Contact forces on a line: energy bounds for ABC with masses 3 : 1 : 2

Particles on a continuous line, at zero total momentum, have H = Σpᵢ²/2mᵢ − Σgᵢⱼ δ(xᵢ − xⱼ), with ħ = 1, masses m_A = 3, m_B = 1 and m_C = 2, and couplings g_AC = 1, g_BC = 1 and g_AB = 1, 2 or 5. Bound the bottom E of the spectrum of ABC, and test its stability.

Bounds given as decimals are rounded outwards (lower ones down, upper ones up), and decimal values of ε down. Percentages come from the printed numbers.

Pairs. If the kinetic energy is shared out as Σaᵢⱼpᵢⱼ², with pᵢⱼ conjugate to xᵢ − xⱼ, each attractive pair contributes at least −g²/4a. With μ the reduced mass, the naive a = 1/(4μ) drops the pairs' overall motion, and Hall and Post's a = (mᵢ + mⱼ)/(2μΣm) does not. Their optimized version also mixes spectators' momenta into each pᵢⱼ (particles are numbered alphabetically). Percentages are gaps to the best upper bound, relative to its size.
For g_AB = 1, the attractive pairs AB, AC and BC get a = (1/3, 5/24, 3/8) and E ≥ −3/4 − 6/5 − 2/3 = −157/60 (51%), or a = (4/9, 25/72, 3/8) and E ≥ −9/16 − 18/25 − 2/3 ≥ −1.950 (13%). With p₁₂ = (p₁ − p₂)/2 + (5/24)p₃, p₁₃ = (p₁ − p₃)/2 + (1/16)p₂ and p₂₃ = (p₂ − p₃)/2 − (2/13)p₁, the shares can be a = (0.4170, 0.3288, 0.4367), rounded down, and E ≥ −1.933 (12%).
For g_AB = 2, the attractive pairs AB, AC and BC get a = (1/3, 5/24, 3/8) and E ≥ −3 − 6/5 − 2/3 = −73/15 (57%), or a = (4/9, 25/72, 3/8) and E ≥ −9/4 − 18/25 − 2/3 ≥ −3.637 (17%). With p₁₂ = (p₁ − p₂)/2 + (1/5)p₃, p₁₃ = (p₁ − p₃)/2 + (1/5)p₂ and p₂₃ = (p₂ − p₃)/2, the shares can be a = (0.5564, 0.2817, 0.3392), rounded down, and E ≥ −3.422 (10%).
For g_AB = 5, the attractive pairs AB, AC and BC get a = (1/3, 5/24, 3/8) and E ≥ −75/4 − 6/5 − 2/3 = −1237/60 (82%), or a = (4/9, 25/72, 3/8) and E ≥ −225/16 − 18/25 − 2/3 ≥ −15.45 (36%). With p₁₂ = (p₁ − p₂)/2 + (3/14)p₃, p₁₃ = (p₁ − p₃)/2 + (2/5)p₂ and p₂₃ = (p₂ − p₃)/2 + (13/46)p₁, the shares can be a = (0.6530, 0.2144, 0.2431), rounded down, and E ≥ −11.77 (3.7%).

Orderings. Cut space into the orderings of the particles, and split each contact's g into shares y and y′ for the two orderings that meet there. In one ordering, give the particles numbers u that step up by y from left to right. Completing the squares |∂ᵢΨ + 2mᵢuᵢΨ|², with Σmu shifted to 0, absorbs those shares and leaves the energy ε = −2[Σmu² − (Σmu)²/Σm], so E ≥ min ε. One choice is y = g/2. Another is Barta's, 2mᵢuᵢ = −∂ᵢ ln ψ for ψ = exp(−Σκᵢⱼ|xᵢ − xⱼ|) with κ = μg, and then ε is ψ's local energy. Mirror images are counted together.
For g_AB = 1, κ = 3/4 (AB), 6/5 (AC) and 2/3 (BC).
ordering | ε for y = g/2 | 2mu from ψ | its ε
ABC | −29/12 | −39/20, 1/12, 28/15 | −1.509
ACB | −5/3 | −39/20, 8/15, 17/12 | −41/24
BAC | −17/12 | −17/12, −9/20, 28/15 | −1.909
Halving is limited by ABC, where u = (0, 1/2, 1) and E ≥ −2[9/4 − (5/2)²/6] = −29/12 (40%). Barta's choice is limited by BAC, and gives E ≥ −1.909 (10%).
For g_AB = 2, κ = 3/2 (AB), 6/5 (AC) and 2/3 (BC).
ordering | ε for y = g/2 | 2mu from ψ | its ε
ABC | −17/3 | −27/10, 5/6, 28/15 | −73/30
ACB | −5/3 | −27/10, 8/15, 13/6 | −109/30
BAC | −3 | −13/6, 3/10, 28/15 | −97/30
Halving is limited by ABC, where u = (0, 1, 3/2) and E ≥ −2[11/2 − 4²/6] = −17/3 (83%). Barta's choice is limited by ACB, and gives E ≥ −109/30 (17%).
For g_AB = 5, κ = 15/4 (AB), 6/5 (AC) and 2/3 (BC).
ordering | ε for y = g/2 | 2mu from ψ | its ε
ABC | −293/12 | −99/20, 37/12, 28/15 | −233/24
ACB | −5/3 | −99/20, 8/15, 53/12 | −13.91
BAC | −51/4 | −53/12, 51/20, 28/15 | −281/24
Halving is limited by ABC, where u = (0, 5/2, 3) and E ≥ −2[97/4 − (17/2)²/6] = −293/12 (115%). Barta's choice is limited by ACB, and gives E ≥ −13.91 (23%).

Best shares. Maximizing min ε, with y + y′ ≥ g at each contact, is a convex problem, whose solution is rounded here. The last column compares its multipliers with the orderings' probabilities in the best one-term trial state, each rounded so that they add up to 1. For g_AB = 1:
ordering | y | ε | probability
ABC | 0.406, 0.442 | −1.734 | 0.251 / 0.264
ACB | 0.477, 0.558 | −1.734 | 0.355 / 0.359
BAC | 0.594, 0.523 | −1.732 | 0.394 / 0.377
So E ≥ −1.734, and with six decimals in y, E ≥ −1.7329 (0.10%, 0.06 s).
For g_AB = 2:
ordering | y | ε | probability
ABC | 0.925, 0.134 | −3.111 | 0.281 / 0.304
ACB | 0.55, 0.866 | −3.111 | 0.311 / 0.290
BAC | 1.075, 0.45 | −3.112 | 0.408 / 0.406
So E ≥ −3.112, and with six decimals in y, E ≥ −3.111 (0.35%, 0.01 s).
For g_AB = 5:
ordering | y | ε | probability
ABC | 2.46, −0.913 | −11.40 | 0.345 / 0.368
ACB | 0.835, 1.913 | −11.39 | 0.213 / 0.188
BAC | 2.54, 0.165 | −11.39 | 0.442 / 0.444
So E ≥ −11.40, and with six decimals in y, E ≥ −11.388 (0.32%, 0.01 s).

Upper bounds. The state exp(−Σ c × gap between neighbours) is continuous if each rate c depends only on the two groups that the gap separates, and an ordering then has weight Π1/c, as does its mirror image.
For g_AB = 1, ψ has c = 39/20 (A|BC), 17/12 (B|AC) and 28/15 (C|AB), and the weighted mean of its unrounded ε gives E ≤ −1.728. Rates (2, 1.4, 1.9) give −1.7298, and a sum of six such terms gives −1.7311 (0.8 s).
For g_AB = 2, ψ has c = 27/10 (A|BC), 13/6 (B|AC) and 28/15 (C|AB), and the weighted mean of its ε gives E ≤ −3.086. Rates (2.8, 2.1, 2) give −3.095, and a sum of six such terms gives −3.100 (0.5 s).
For g_AB = 5, ψ has c = 99/20 (A|BC), 53/12 (B|AC) and 28/15 (C|AB), and the weighted mean of its unrounded ε gives E ≤ −11.28. Rates (5.2, 4.3, 2.2) give −11.331, and a sum of six such terms gives −11.352 (0.8 s).

Result. The same method bounds the fragments, whose energies are the break-up thresholds. For g_AB = 1, −1.7329 ≤ E ≤ −1.7311. The thresholds obey E(AC) ≥ −3/5, E(AB) ≥ −3/8 and E(BC) ≥ −1/3, so ABC is stable by at least 1.1. For g_AB = 2, −3.111 ≤ E ≤ −3.100. The thresholds obey E(AB) ≥ −3/2, E(AC) ≥ −3/5 and E(BC) ≥ −1/3, so ABC is stable by at least 1.6. For g_AB = 5, −11.388 ≤ E ≤ −11.352. The thresholds obey E(AB) ≥ −75/8, E(AC) ≥ −3/5 and E(BC) ≥ −1/3, so ABC is stable by at least 1.9.